A waveguide of width 5 with one bulge

x | 0 | 4 | 8 | 9 | 10 | 12 | 16 | 22 | 24 | 27
ceiling | 5 | 6 | 7 | 7 | 6 | 2 | 1 | 1 | 1 | 2
floor | 0 | −1 | −1 | −2 | −1 | −3 | −2 | −3 | −4 | −3

Two hard walls run straight between these heights, and level beyond them. Bound the eigenvalues λₙ of −∇² below the continuum.

Bounds are rounded outwards (lower ones down, upper ones up), and all levels with the potential V are rounded down. Gaps and percentages come from the printed numbers.

The continuum's edge is π²/25 = 0.3947842. A cross-section of width w costs at least V = π²/w², so the lowest level of −f″ + Vf is a lower bound. Trial states f(x) times the local transverse ground state instead see W = V + (π²(a² + ab + b²)/3 + (a − b)²/4)/w², where a and b are the floor's and ceiling's slopes. So every level of −f″ + Wf is an upper bound (Born–Huang).

x | w | a, b | Ww²
0 to 4 | 5 to 7 | −1/4, 1/4 | 49π²/48 + 1/16 = 10.14
4 to 8 | 7 to 8 | 0, 1/4 | 49π²/48 + 1/64 = 10.09
8 to 9 | 8 to 9 | −1, 0 | 4π²/3 + 1/4 = 13.41
9 to 10 | 9 to 7 | 1, −1 | 4π²/3 + 1 = 14.16
10 to 12 | 7 to 5 | −1, −2 | 10π²/3 + 1/4 = 33.15
12 to 16 | 5 to 3 | 1/4, −1/4 | 49π²/48 + 1/16 = 10.14
16 to 22 | 3 to 4 | −1/6, 0 | 109π²/108 + 1/144 = 9.968
22 to 24 | 4 to 5 | −1/2, 0 | 13π²/12 + 1/16 = 10.75
24 to 27 | 5 | 1/3, 1/3 | 10π²/9 = 10.97

At the energy edge − κ², the solution that decays on the left starts with f′/f = κ. By Sturm, a level lies lower exactly if f has a node or ends with f′/f < −κ. In unit steps, integrate with each step's least V at κ = 0.43, and with its largest W at κ = 0.34. The integration carries unrounded values.

to x | w there | least V | f′/f | largest W | f′/f
1 | 11/2 | 0.326 | 0.383 | 0.406 | 0.348
2 | 6 | 0.274 | 0.324 | 0.335 | 0.300
3 | 13/2 | 0.234 | 0.263 | 0.282 | 0.233
4 | 7 | 0.201 | 0.202 | 0.240 | 0.156
5 | 29/4 | 0.188 | 0.149 | 0.206 | 0.070
6 | 15/2 | 0.175 | 0.099 | 0.192 | −0.019
7 | 31/4 | 0.164 | 0.048 | 0.179 | −0.124
8 | 8 | 0.154 | −0.008 | 0.168 | −0.275
9 | 9 | 0.122 | −0.100 | 0.210 | −0.483
10 | 7 | 0.122 | −0.212 | 0.289 | −0.911
11 | 6 | 0.201 | −0.281 | 0.921 | −1.551
12 | 5 | 0.274 | −0.300 | 1.326 | node
13 | 9/2 | 0.395 | −0.175 | 0.501 | –
14 | 4 | 0.487 | 0.094 | 0.634 | –
15 | 7/2 | 0.617 | 0.419 | 0.828 | –
16 | 3 | 0.806 | 0.680 | 1.126 | –
17 | 19/6 | 0.984 | 0.842 | 1.108 | –
18 | 10/3 | 0.888 | 0.827 | 0.994 | –
19 | 7/2 | 0.806 | 0.783 | 0.897 | –
20 | 11/3 | 0.734 | 0.738 | 0.814 | –
21 | 23/6 | 0.672 | 0.694 | 0.741 | –
22 | 4 | 0.617 | 0.653 | 0.678 | –
23 | 9/2 | 0.487 | 0.568 | 0.672 | –
24 | 5 | 0.395 | 0.483 | 0.531 | –
25 | 5 | 0.395 | 0.452 | 0.439 | –
26 | 5 | 0.395 | 0.439 | 0.439 | –
27 | 5 | 0.395 | 0.434 | 0.439 | –

The first ends above −0.43 with no node, so no level is below 0.2098. The second has a node, so λ₁ ≤ 0.2792. These and finer steps give these levels, where with V only the first is a bound:

step | levels with V | with W
1 | 0.2147, 0.3521 | 0.2780
1/4 | 0.2253, 0.3671 | 0.2659
1/32 | 0.2287, 0.3716 | 0.2627

Cutting off a lead 1.5 widths down with a Robin wall of coefficient κ leaves a tail that costs at least its threshold minus κ². So λₙ is at least the smaller of that and the cut region's n-th level, which finite elements bound by Lehmann–Goerisch. The same functions, with tails that decay at the rate κ, give upper bounds. Binding is the edge minus the upper bound.

n | κ | lower | upper | binding/edge | gap/binding
1 | 0.3759 | 0.253437 | 0.253440 | 35.8% | 0.0021%

Neumann cuts at x = 0 and 27 leave level 2 at or above 0.3998, so exactly one level lies below the edge. Of the binding energy of λ₁, in steps of 1/32, V gives 118%, and W gives 93%. The stepped V also has one spurious level.